Density-matrix bounds for HGeNH as the Ge–N bond stretches, (7e, 6o)

The model geometry is planar Cs, with these bond lengths in Å: Ge–N 1.71; N–H1 1.02; Ge–H2 1.58. Angles: H1–N–Ge 131°, H2–Ge–N 105°. Dihedral: H1–N–Ge–H2 180°. From there Ge–N is set to r = 1.5, 1.71, 2.1, 2.5, 2.9, 3.4 and 4.3 Å, the pieces moving rigidly. At each point H is the Coulomb Hamiltonian of 7 electrons in the 6 natural orbitals of a ²A′ CASSCF/cc-pVDZ solution, with 17 inner orbitals (13 a′, 4 a″) kept full. This finite model is defined by its integrals in double precision, and its lower bounds say nothing about the continuum.

Orbitals at 1.71 Å (Cs labels; main atomic weights):
1 (a′): σ(Ge–N); N 2p 36%, N 2s 35%
2 (a′): mixed; N 2p 42%, Ge 4s 29%
3 (a″): π(Ge–N); N 2p 70%, Ge 4p 29%
4 (a′): mixed; N 2p 46%, Ge 4p 30%
5 (a″): π*(Ge–N); Ge 4p 67%, N 2p 29%
6 (a′): σ*(Ge–N); Ge 4p 52%, N 2p 19%

E(r) is H's lowest doublet eigenvalue, in millihartree (mEh) from −2130.849 hartree. The correlation energy will mean its depth below Φ, the high-spin determinant of these orbitals with most weight in that state. How do the lower bounds hold up along this path, and what do they prove about its shape?

Energy bounds are rounded outwards (lower ones down, upper ones up). The gaps and percentages that follow come from the printed numbers, and are rounded up where marked ≤.

⟨H⟩ is linear in the one- and two-electron density matrices (the moments), so its minimum under conditions that every state obeys is a lower bound, here certified in interval arithmetic. The minimizing moments are called the optimum. With annihilators a, occupations n = a†a and their total N, ⟨B†B⟩ ≥ 0 for any linear combination B of monomials aa (D), a†a† (Q) or a†a (G). For aaa (T1) or a†aa (T2), the three-electron terms cancel in ⟨B†B + BB†⟩ ≥ 0. With S_z = S = 1/2, the sum rules are ⟨X(N↑ − 4)⟩ = ⟨X(N↓ − 3)⟩ = ⟨XS₊⟩ = 0 for X = 1 or a†a.

Full CI gives the trial state Ψ (²A′), which is numerically exact, so the gaps below are the lower bounds' own slack.
r | natural occupations | weight of Φ | correlation energy | E ≤
1.5 Å | 1.99 1.97 1.94 1.02 0.06 0.02 | 0.95 | 69.0 | −30.631
1.71 Å | 1.98 1.95 1.91 1.03 0.09 0.03 | 0.92 | 83.4 | −83.589
2.1 Å | 1.97 1.96 1.88 1.02 0.13 0.04 | 0.90 | 86.0 | −51.197
2.5 Å | 1.98 1.96 1.58 1.00 0.42 0.06 | 0.71 | 115 | −4.991
2.9 Å | 2.00 1.95 1.21 1.00 0.79 0.05 | 0.48 | 165 | 7.503
3.4 Å | 2.00 1.95 1.08 1.00 0.92 0.05 | 0.41 | 199 | 10.747
4.3 Å | 2.00 1.95 1.02 1.00 0.98 0.05 | 0.37 | 228 | 13.156
At 2.9 Å, 3.4 Å and 4.3 Å, Φ is a poor reference. It may lie well above the Hartree–Fock determinant, which would make the relative gaps there look smaller.

Lower bounds, with each gap as a share of the correlation energy:
r | DQ | DQG | DQG+T1 | DQG+T1+T2
1.5 Å | −234 (295%) | −34.39 (5.4%) | −32.416 (2.6%) | −30.776 (0.21%)
1.71 Å | −369 (342%) | −89.14 (6.7%) | −86.41 (3.4%) | −83.877 (0.35%)
2.1 Å | −482 (501%) | −60.37 (11%) | −55.41 (4.9%) | −51.687 (0.57%)
2.5 Å | −617 (532%) | −15.77 (9.4%) | −8.73 (3.3%) | −5.625 (0.55%)
2.9 Å | −672 (412%) | 3.30 (2.5%) | 6.599 (0.55%) | 7.377 (0.076%)
3.4 Å | −729 (372%) | 8.24 (1.3%) | 10.572 (0.088%) | 10.728 (0.0095%)
4.3 Å | −825 (368%) | 11.06 (0.92%) | 13.140 (0.0070%) | 13.154 (≤ 0.00088%)
mean seconds | 0.08 | 0.1 | 0.3 | 1.8

Next is the DQG optimum, uncertified. An eigenvalue is the least value of a condition's mean square over B with coefficients of norm 1 (– if above −10⁻⁵).
r | DQG gap | largest difference from Ψ's occupations | T1 eigenvalue | T2 eigenvalue | gap closed by T1
1.5 Å | 3.759 | 0.0067 | −0.0026 | −0.0044 | 53%
1.71 Å | 5.551 | 0.013 | −0.0054 | −0.0086 | 49%
2.1 Å | 9.173 | 0.033 | −0.015 | −0.019 | 54%
2.5 Å | 10.779 | 0.055 | −0.024 | −0.030 | 65%
2.9 Å | 4.203 | 0.029 | −0.018 | −0.023 | 78%
3.4 Å | 2.507 | 0.014 | −0.021 | −0.026 | 93%
4.3 Å | 2.096 | 0.014 | −0.022 | −0.027 | 99.2%

At 1.71 Å, Ψ has the leading weights |222100⟩ 0.924, |211210⟩ 0.025, |220120⟩ 0.022 (digits are occupations of that point's natural orbitals, in order). The DQG optimum violates T1, for example on orbitals 2 [mixed], 3 [π(Ge–N)] and 5 [π*(Ge–N)]. Take B₁ = a₅↓a₂↓a₂↑ and B₂ = a₅↓a₃↓a₃↑ (braces are anticommutators).
rounded mean of | Ψ | DQG
{B₁†, B₁} = n₂↑n₂↓n₅↓ + (1−n₂↑)(1−n₂↓)(1−n₅↓) = 1 − n₂↑ − n₂↓ − n₅↓ + n₂↑n₂↓ + n₂↑n₅↓ + n₂↓n₅↓ | 0.0283 | 0.0283
{B₂†, B₂} = n₃↑n₃↓n₅↓ + (1−n₃↑)(1−n₃↓)(1−n₅↓) | 0.0025 | −0.0003
{B₁†, B₂} = [n₅↓ + (1−n₅↓)]a†₂↑a†₂↓a₃↓a₃↑ = a†₂↑a†₂↓a₃↓a₃↑ | 0.0064 | 0.0071
The last column's −0.0003 for B₂ is already impossible, and the cross term makes it worse. For B = B₁ − 3B₂, ⟨B†B + BB†⟩ = 0.0283 − 9×0.0003 − 6×0.0071 = −0.0170, against 0.0124 in Ψ. Alone, this 2×2 block gives E ≥ −89.09, closing 0.9% of the gap.

That optimum also violates T2, for example on orbitals 2 [mixed], 3 [π(Ge–N)], 4 [mixed] and 5 [π*(Ge–N)]. Take B₁ = a†₂↑a₅↓a₄↓ and B₂ = a†₅↑a₅↓a₃↓.
rounded mean of | Ψ | DQG
{B₁†, B₁} = (1−n₂↑)n₄↓n₅↓ + n₂↑(1−n₄↓)(1−n₅↓) = n₂↑ − n₂↑n₄↓ − n₂↑n₅↓ + n₄↓n₅↓ | 0.9319 | 0.9240
{B₂†, B₂} = n₃↓(1−n₅↑)n₅↓ + (1−n₃↓)n₅↑(1−n₅↓) | 0.0033 | 0.0017
{B₁†, B₂} = [n₅↓ + (1−n₅↓)]a†₄↓a†₅↑a₃↓a₂↑ = a†₄↓a†₅↑a₃↓a₂↑ | 0.0436 | 0.0509
In the last column the cross term's size exceeds the Cauchy–Schwarz limit √(0.9240×0.0017) = 0.0396. For B = B₁ − 13B₂, ⟨B†B + BB†⟩ = 0.9240 + 169×0.0017 − 26×0.0509 = −0.1121, against 0.3560 in Ψ. Alone, this 2×2 block gains next to nothing.

At 2.5 Å, where the DQG gap is largest in mEh, Ψ has the leading weights |222100⟩ 0.712, |220120⟩ 0.138, |221110⟩ 0.092. The DQG optimum violates T1, for example on orbitals 2 [on Ge], 3 [π(Ge–N)] and 5 [π*(Ge–N)]. Take B₁ = a₃↓a₃↑a₂↓, B₂ = a₅↓a₅↑a₂↓ and B₃ = a₅↑a₃↓a₂↓.
rounded mean of | Ψ | DQG
{B₁†, B₁} = n₂↓n₃↑n₃↓ + (1−n₂↓)(1−n₃↑)(1−n₃↓) = 1 − n₂↓ − n₃↑ − n₃↓ + n₂↓n₃↑ + n₂↓n₃↓ + n₃↑n₃↓ | 0.725 | 0.713
{B₂†, B₂} = n₂↓n₅↑n₅↓ + (1−n₂↓)(1−n₅↑)(1−n₅↓) | 0.155 | 0.130
{B₃†, B₃} = n₂↓n₃↓n₅↑ + (1−n₂↓)(1−n₃↓)(1−n₅↑) | 0.019 | 0.013
{B₁†, B₂} = [n₂↓ + (1−n₂↓)]a†₃↑a†₃↓a₅↓a₅↑ = a†₃↑a†₃↓a₅↓a₅↑ | −0.319 | −0.307
{B₁†, B₃} = −[n₂↓n₃↓ − (1−n₂↓)(1−n₃↓)]a†₃↑a₅↑ = (1 − n₂↓ − n₃↓)a†₃↑a₅↑ | 0.086 | 0.092
{B₂†, B₃} = −[n₂↓n₅↑ − (1−n₂↓)(1−n₅↑)]a†₅↓a₃↓ = (1 − n₂↓ − n₅↑)a†₅↓a₃↓ | −0.029 | −0.023
For B = B₁ + 2B₂ − 2B₃, the last column gives ⟨B†B + BB†⟩ = 0.713 + 4×0.130 + 4×0.013 − 4×0.307 − 4×0.092 + 8×0.023 = −0.127, against 0.033 in Ψ. Alone, this 3×3 block gives E ≥ −15.37, closing 3.7% of the gap.

That optimum also violates T2, for example on orbitals 2 [on Ge], 3 [π(Ge–N)], 5 [π*(Ge–N)] and 6 [σ*(Ge–N)]. Take B₁ = a†₅↑a₆↑a₂↓ and B₂ = a†₃↑a₆↑a₂↓.
rounded mean of | Ψ | DQG
{B₁†, B₁} = n₂↓(1−n₅↑)n₆↑ + (1−n₂↓)n₅↑(1−n₆↑) = n₅↑ − n₂↓n₅↑ + n₂↓n₆↑ − n₅↑n₆↑ | 0.020 | 0.027
{B₂†, B₂} = n₂↓(1−n₃↑)n₆↑ + (1−n₂↓)n₃↑(1−n₆↑) | 0.013 | −0.002
{B₁†, B₂} = −[n₂↓n₆↑ − (1−n₂↓)(1−n₆↑)]a†₃↑a₅↑ = (1 − n₂↓ − n₆↑)a†₃↑a₅↑ | 0.006 | 0.012
The last column's −0.002 for B₂ is already impossible, and the cross term makes it worse. For B = B₁ − 2B₂, ⟨B†B + BB†⟩ = 0.027 − 4×0.002 − 4×0.012 = −0.029, against 0.048 in Ψ. Alone, this 2×2 block gives E ≥ −15.73, closing 0.4% of the gap.

At 4.3 Å, Ψ has the leading weights |222100⟩ 0.374, |220120⟩ 0.357, |221110⟩ 0.243. The DQG optimum violates T2, for example on orbitals 2 [on Ge], 3 [π(Ge–N)], 5 [π*(Ge–N)] and 6 [Ge 4p]. Take B₁ = a†₃↓a₆↓a₂↑ and B₂ = a†₅↑a₆↑a₂↑.
rounded mean of | Ψ | DQG
{B₁†, B₁} = n₂↑(1−n₃↓)n₆↓ + (1−n₂↑)n₃↓(1−n₆↓) = n₃↓ − n₂↑n₃↓ + n₂↑n₆↓ − n₃↓n₆↓ | 0.000 | 0.001
{B₂†, B₂} = n₂↑(1−n₅↑)n₆↑ + (1−n₂↑)n₅↑(1−n₆↑) | 0.000 | 0.001
{B₁†, B₂} = −[n₂↑ + (1−n₂↑)]a†₅↑a†₆↓a₆↑a₃↓ = −a†₅↑a†₆↓a₆↑a₃↓ | 0.000 | 0.014
In the last column the cross term's size exceeds the Cauchy–Schwarz limit √(0.001×0.001) = 0.001. For B = B₁ − B₂, ⟨B†B + BB†⟩ = 0.001 + 0.001 − 2×0.014 = −0.026, against 0.000 in Ψ. Alone, this 2×2 block, the better of two tried, gives E ≥ 11.481, closing 20% of the gap.

One point's lower bound and another's upper bound enclose E(4.3 Å) − E(1.71 Å), which the trial energies put at 96.745.
conditions | at least | at most | width over that
DQG | 11.06 − (−83.589) = 94.649 | 13.156 − (−89.14) = 102.296 | 7.9%
DQG+T1 | 13.140 − (−83.589) = 96.729 | 13.156 − (−86.41) = 99.566 | 2.9%
DQG+T1+T2 | 13.154 − (−83.589) = 96.743 | 13.156 − (−83.877) = 97.033 | 0.30%
DQG proves that 1.71 Å is the lowest of these points in this orbital space, whereas DQ cannot rule out 1.5 Å, 2.1 Å, 2.5 Å, 2.9 Å, 3.4 Å or 4.3 Å.